Ground-state bootstrap of three planar rotors with ferromagnetic coupling

The angles φⱼ have period 2π, and nⱼ = −i ∂/∂φⱼ has no cut-off. H = n₁² + n₂² + n₃² + V, with
  V = −4 cos φ₁ − 4 cos φ₂ − 4 cos φ₃ − 3 cos(φ₁ − φ₃) − 3 cos(φ₁ − φ₂) − 3 cos(φ₂ − φ₃).
Bound the ground energy E₀ on both sides.

Bounds, including derived ones, are rounded outwards (lower ones down, upper ones up). Gaps and growth factors come from the printed numbers.

The ground state is invariant under (φ₁, φ₂, φ₃) → (−φ₁, −φ₂, −φ₃), (φ₂, φ₃) → (φ₃, φ₂) and (φ₁, φ₂) → (φ₂, φ₁). For an angle θ, write i[H, θ] = 2κm with [θ, m] = i, and V′ = i[m, V]. The stationarity of m sin tθ is the recursion 2κt⟨m cos tθ m⟩ = ⟨V′ sin tθ⟩ − ½κt³⟨cos tθ⟩. For instance, at t = 1:
  θ = φ₁: κ = 1, m = n₁, V′ = 4 sin φ₁ + 3 sin(φ₁ − φ₃) + 3 sin(φ₁ − φ₂)
    ⟨m cos θ m⟩ = 1 − 0.25⟨cos φ₁⟩ + 0.75⟨cos φ₂⟩ + 0.75⟨cos φ₃⟩ − ⟨cos 2φ₁⟩ − 0.75⟨cos(2φ₁ − φ₃)⟩ − 0.75⟨cos(2φ₁ − φ₂)⟩
  θ = φ₁ − φ₃: κ = 2, m = 0.5n₁ − 0.5n₃, V′ = 2 sin φ₁ − 2 sin φ₃ + 3 sin(φ₁ − φ₃) + 1.5 sin(φ₁ − φ₂) + 1.5 sin(φ₂ − φ₃)
    ⟨m cos θ m⟩ = (6 + 4⟨cos φ₁⟩ + 4⟨cos φ₃⟩ − 4⟨cos(φ₁ − φ₃)⟩ + 3⟨cos(φ₁ − φ₂)⟩ + 3⟨cos(φ₂ − φ₃)⟩ − 4⟨cos(2φ₁ − φ₃)⟩ − 4⟨cos(φ₁ − 2φ₃)⟩ − 6⟨cos(2φ₁ − 2φ₃)⟩ − 3⟨cos(2φ₁ − φ₂ − φ₃)⟩ − 3⟨cos(φ₁ + φ₂ − 2φ₃)⟩)/16

For a real periodic F, H is the local energy ε = (H exp F)/exp F plus a positive form in the operators ∂ⱼ − ∂ⱼF. Take
  F = 1.3 cos φ₁ + 1.3 cos φ₂ + 1.3 cos φ₃ + 0.4 cos(φ₁ − φ₃) + 0.4 cos(φ₁ − φ₂) + 0.4 cos(φ₂ − φ₃)
  ∂₁F = −1.3 sin φ₁ − 0.4 sin(φ₁ − φ₃) − 0.4 sin(φ₁ − φ₂)
  ∂₂F = −1.3 sin φ₂ + 0.4 sin(φ₁ − φ₂) − 0.4 sin(φ₂ − φ₃)
  ∂₃F = −1.3 sin φ₃ + 0.4 sin(φ₁ − φ₃) + 0.4 sin(φ₂ − φ₃)
  ε = −3.015 − 3.74 cos φ₁ − 3.74 cos φ₂ − 3.74 cos φ₃ + 0.845 cos 2φ₁ − 2.36 cos(φ₁ − φ₃) − 2.36 cos(φ₁ − φ₂) + 0.845 cos 2φ₂ − 2.36 cos(φ₂ − φ₃) + 0.845 cos 2φ₃ + 0.52 cos(2φ₁ − φ₃) + 0.52 cos(2φ₁ − φ₂) + 0.52 cos(φ₁ − 2φ₃) + 0.52 cos(φ₁ − 2φ₂) + 0.52 cos(2φ₂ − φ₃) + 0.52 cos(φ₂ − 2φ₃) + 0.16 cos(2φ₁ − 2φ₃) + 0.16 cos(2φ₁ − φ₂ − φ₃) + 0.16 cos(2φ₁ − 2φ₂) + 0.16 cos(φ₁ + φ₂ − 2φ₃) + 0.16 cos(φ₁ − 2φ₂ + φ₃) + 0.16 cos(2φ₂ − 2φ₃)
A sum of squares proves ε ≥ −15.22, so E₀ ≥ −15.22.

At level L, an operator O combines products of up to L of V's exponentials, and of up to L − 1 with one nⱼ. Every state has ⟨O†O⟩ ≥ 0, and the ground state is stationary and has ⟨O†[H, O]⟩ ≥ 0 too. The least and greatest ⟨H⟩ that they allow bound E₀, by exactly checked semidefinite duals. The gap is from the lower bound to the best trial energy, relative to the zero-point energy, E₀ − min V ≈ 6.24.

L | operators | lower, from ⟨O†O⟩ alone | lower | upper | gap | seconds
1 | 16 | −15.14 | −15.10 | none | 0.054 | 0.2
2 | 94 | −14.774 | −14.7645 | −13.86 | 2.6×10⁻⁴ | 3

Trial states give E₀ ≤ −14.60 (a product state) and E₀ ≤ −14.7629 (all |nⱼ| ≤ 9). With constraints left out at level 2:

restriction | lower | distance from the best trial energy grows by
no exponential multiplies an nⱼ | −14.811 | ×30
only multiples of one term's angle | −14.7655 | ×1.6
⟨O†[H, O]⟩ ≥ 0 only at level 1, stationarity kept | −14.7727 | ×6.1
no product of two exponentials | −14.776 | ×8.2
no new operator uses φ₁ − φ₃, φ₁ − φ₂ or φ₂ − φ₃ | −14.7660 | ×1.9

The constraints bound other means too. The last two columns are uncertified.

mean of | certified at level 2, with ⟨H⟩ ≤ the trial energy | an optimum of ⟨O†O⟩ ≥ 0 at level 1 | product state
cos(φ₁ − φ₂) | [0.80583, 0.80620] | 0.81 | 0.78
cos φ₁ | [0.87353, 0.87382] | 0.87 | 0.88
n₁² | [0.9909, 0.9927] | 0.87 | 1.01
n₁n₂ | [−0.16595, −0.16530] | −0.15 | 0 within 10⁻⁴

O = −sin φ₁ − sin φ₂ − sin φ₃ has zero mean, ⟨O[H, O]⟩ ≤ 2.376 and ⟨O²⟩ ≥ 0.871, so E₁ − E₀ ≤ 2.728 (diagonalization gives 2.640). The harmonic approximation min V + ½Σω, with min V ≈ −21 and ω ≈ 2.83, 5.10, 5.10, gives −14.485, which is provably too high.